The mixture A₆B₄ in a three-dimensional trap, with Gaussian forces

Six bosons A of mass 4 and four bosons B of mass 1 move in ℝ³, each with p²/2m + ½mx² (ħ = ω = 1). A pair at distance r has V = 0.2 exp(−r²) for AA, V = 0.8 exp(−r²) for AB and V = 0.2 exp(−r²) for BB. E is the ground-state energy.

Bounds, including those on the pairs' levels, are rounded outwards (lower ones down, upper ones up). The gap and percentages come from the printed numbers.

The total mass is 24 + 4 = 28. Post's identity makes H − 3/2 a sum of pair terms ½wp² + ½kr² + V, with k = mm′/28 and w = (m + m′)²/(28mm′). Bazley's projection certifies their levels.
pair | number | k | w | √(wk) | first order | level ≥
AA | 15 | 4/7 | 1/7 | 0.2857 | 0.4286 + 0.1089 | 0.5335
AB | 24 | 1/7 | 25/112 | 0.1786 | 0.2679 + 0.2370 | 0.4282
BB | 6 | 1/28 | 1/7 | 0.07143 | 0.1071 + 0.0385 | 0.1371
So E ≥ 1.5 + 15 × 0.5335 + 24 × 0.4282 + 6 × 0.1371 = 20.6019.

The internal kinetic energy of A₆ and B₄ can be reshared, since any normalized mix of pᵢ − P/N, pⱼ − P′/N′ and two species' relative momentum is conjugate to r, with P and P′ their total momenta. A share s from N bosons of total mass M gives like pairs w = 4s/M, and n unlike pairs √w = Σ√(s(N − 1)²/Mn) + √((M + M′)²/28MM′n). A gives 0.91 (was 6/7) to AA and 0.09 (was 1/7) to AB; B gives 0.81 (was 6/7) to AB and 0.19 (was 1/7) to BB (0.32 s to optimize).
pair | w, rounded down | √(wk) | first order | level ≥
AA | 0.91 × 1/6 ≥ 0.15166 | 0.2944 | 0.4416 + 0.1072 | 0.5450
AB | [√(0.09 × 25/576) + √(0.81 × 3/32) + √(7/576)]² ≥ 0.20097 | 0.16944 | 0.2542 + 0.2475 | 0.4186
BB | 0.19 × 1 ≥ 0.19000 | 0.08238 | 0.1236 + 0.0333 | 0.1504
Now E ≥ 1.5 + 15 × 0.5450 + 24 × 0.4186 + 6 × 0.1504 = 20.6238.

From above take exp(−½Σar²), with a = 0.51 for AA, 0.078 for AB and 0.032 for BB. A pair has ⟨r²⟩ = (3/2)R and ⟨exp(−r²)⟩ = (1 + R)^(−3/2), where R is its resistance in a network of conductances a. Modes within A have stiffness 6 × 0.51 + 4 × 0.078 = 3.372 and within B have stiffness 6 × 0.078 + 4 × 0.032 = 0.596. Energies are rounded up.
pair | R | (3/4)a(1/m + 1/m′) | (3/4)kR | ⟨V⟩ | all such pairs
AA | 2/3.372 ≈ 0.59312 | 0.19125 | 0.25420 | 0.09947 | 8.17380
AB | (5/6)/3.372 + (3/4)/0.596 + 1/1.872 ≈ 2.03971 | 0.07313 | 0.21855 | 0.15096 | 10.62336
BB | 2/0.596 ≈ 3.3557 | 0.04800 | 0.08989 | 0.02201 | 0.95940
With the centre of mass, E ≤ 21.2566.

So 20.6238 ≤ E ≤ 21.2566. The gap 0.6328 is 12% of the trial state's Σ|⟨V⟩| = 5.25, and resharing closed 3% of Post's. Gaussians of the unrounded widths overshoot the reshared levels by totals of 0.0067 for AA, 0.5953 for AB and 0.0238 for BB, leaving 0.0070 for the trial state's extra kinetic energy and rounding.

Changing only AB gives:
V for AB | A's share to AB | Post | reshared | upper
−0.8 exp(−r²) | 0.452 | 8.947 | 9.736 | 10.025
0.4 exp(−r²) | 0.11 | 19.082 | 19.093 | 19.261
1.6 exp(−r²) | 0.11 | 22.368 | 22.379 | 24.399